Bosons with frustrated hopping on the ruby lattice at filling 1

Each site of the infinite ruby lattice (the 3.4.6.4 tiling) holds any number of bosons, n = b†b. A site has 2 hexagon bonds and 2 triangle bonds.
H = Σ_hexagon K_ij + ½ Σ_triangle K_ij + Σ u_i, with K_ij = b_i†b_j + h.c. and u = 15n(n − 1).
Bound e, the lowest energy per site at mean density ⟨n⟩ = 1.

Bounds and percentage ranges are rounded outwards (lower ends down, upper ends up). Gaps and other percentages come from the printed numbers.

Anderson's bound writes H as a sum of overlapping cluster Hamiltonians h, each at least its lowest level. A chemical potential handles the density: replacing u by v = u − 2n shifts e by −2. Each h conserves N = Σ n, so small N can be diagonalized (levels at or near the minimum are rounded down, to certified floors). For the tail of large N, h is bounded by a sum of one-site floors, since ±K_ij ≤ n_i + n_j.
A hexagon bond has h = K₁₂ + (1/3)(v₁ + v₂). On |0, 2⟩, |1, 1⟩, |2, 0⟩ it is [26/3, √2, 0; √2, −4/3, √2; 0, √2, 26/3]. For N = 0…2 the lowest levels are 0, −1.667, −1.7185. For whole n the floor is 5n² − (20/3)n ≥ 8n − 29/3 on each end, so h ≥ 8N − 58/3, which is at least 4.6666 from N = 3 on.
A triangle bond has 1/2 times the h of a hexagon bond.
So e ≥ 2 − 1.7185 − 0.8593 ≥ −0.578.

For the star of bonds around a site, let h be 0.85u − 12n at the centre, plus the mean of 0.12u − 1.35n + K over its 2 hexagon neighbours, plus the mean of 0.03u − 0.07n + 0.5K over its 2 triangle neighbours. For N = 0…10 the lowest levels are 0, −12.054, −12.84, −13.517, −13.589, −13.6248, −13.271, −12.848, −12.112, −11.273, −10.308. For whole n the floor is 12.75n² − 26.25n ≥ 0.7n − 14.2 on the centre, 0.9n² − 2.075n ≥ 0.7n − 1.95 on each of 2 tips and 0.225n² − 0.51n ≥ 0.7n − 1.605 on each of 2 tips, so h ≥ 0.7N − 21.31, which is at least −13.61 from N = 11 on. The stars add up to H with u replaced by u − 13.42n, so e ≥ 13.42 − 13.6248 ≥ −0.205.

Trial states bound e from above. The best Gutzwiller product of one-site states that was found has n = 1. On-site energy 0 and hopping 0 give e ≤ 0.000. Products of clusters of 2 sites, holding 1/2 of the hexagon bonds, give −0.066. Those of 3 sites, holding 2/3 of the hexagon bonds, give −0.088. Those of 4 sites, holding 2/3 of the hexagon bonds and 1/6 of the triangle bonds, give −0.094.

In the table, a cluster's bonds first have equal weights within a class, each with its share of its ends. Then each u, n and bond gets its own weight. The chemical potential is optimized for every entry. Sectors up to the listed N (lower for a row's smaller clusters) are certified one by one. A star's rim is the bonds among its tips. An asterisk means that the tail's floor is reached, so a higher N could do better. Gaps from the reweighted bounds to −0.094 are relative to T = 0.189, the size of the hopping energy in the cluster product.
clusters | sites | N ≤ | states in the largest sector | e ≥ (equal) | e ≥ (reweighted) | gap | seconds
bonds | 2, 2 | 24 | 25 | −0.578 | −0.578 | 256% | 0.3
pairs of adjacent bonds of one class | 3, 3 | 6 | 28 | −0.399 | −0.342 | 131% | 0.4
triangles + hexagon bonds | 3, 2 | 6 | 28 | −0.471 | −0.452 | 189% | 0.1
4-rings | 4 | 8 | 165 | −0.337 | −0.337 | 129% | 0.1
stars | 5 | 11 | 1365 | −0.264 | −0.205 | 59% | 5
stars with their rims | 5 | 14 | 3060 | −0.276 | −0.196* | 54% | 24

For the stars with their rims, leaving the weights of n, of u or of the bonds unoptimized gives −0.236, −0.268 or −0.239. With all weights free, also making equivalent sites agree on every P(n) up to n = 4 gives −0.195. Thus −0.195 ≤ e ≤ −0.094, and the Gutzwiller bound is too high by 49% to 104% of T.

With the hopping scaled by s, using reweighted stars with their rims (the Gutzwiller bound stays at 0):
s | e ≥
1/4 | −0.011
1/2 | −0.046
3/4 | −0.106 (limited by the tail)
5/4 | −0.316 (limited by the tail)
3/2 | −0.470 (limited by the tail)
2 | −0.878 (limited by the tail)
As e is concave in s, the true hopping energy at s = 1 is at least (−0.47 + 0.094)/0.5 = −0.752 and at most (−0.094 + 0.011)/0.75 < −0.110.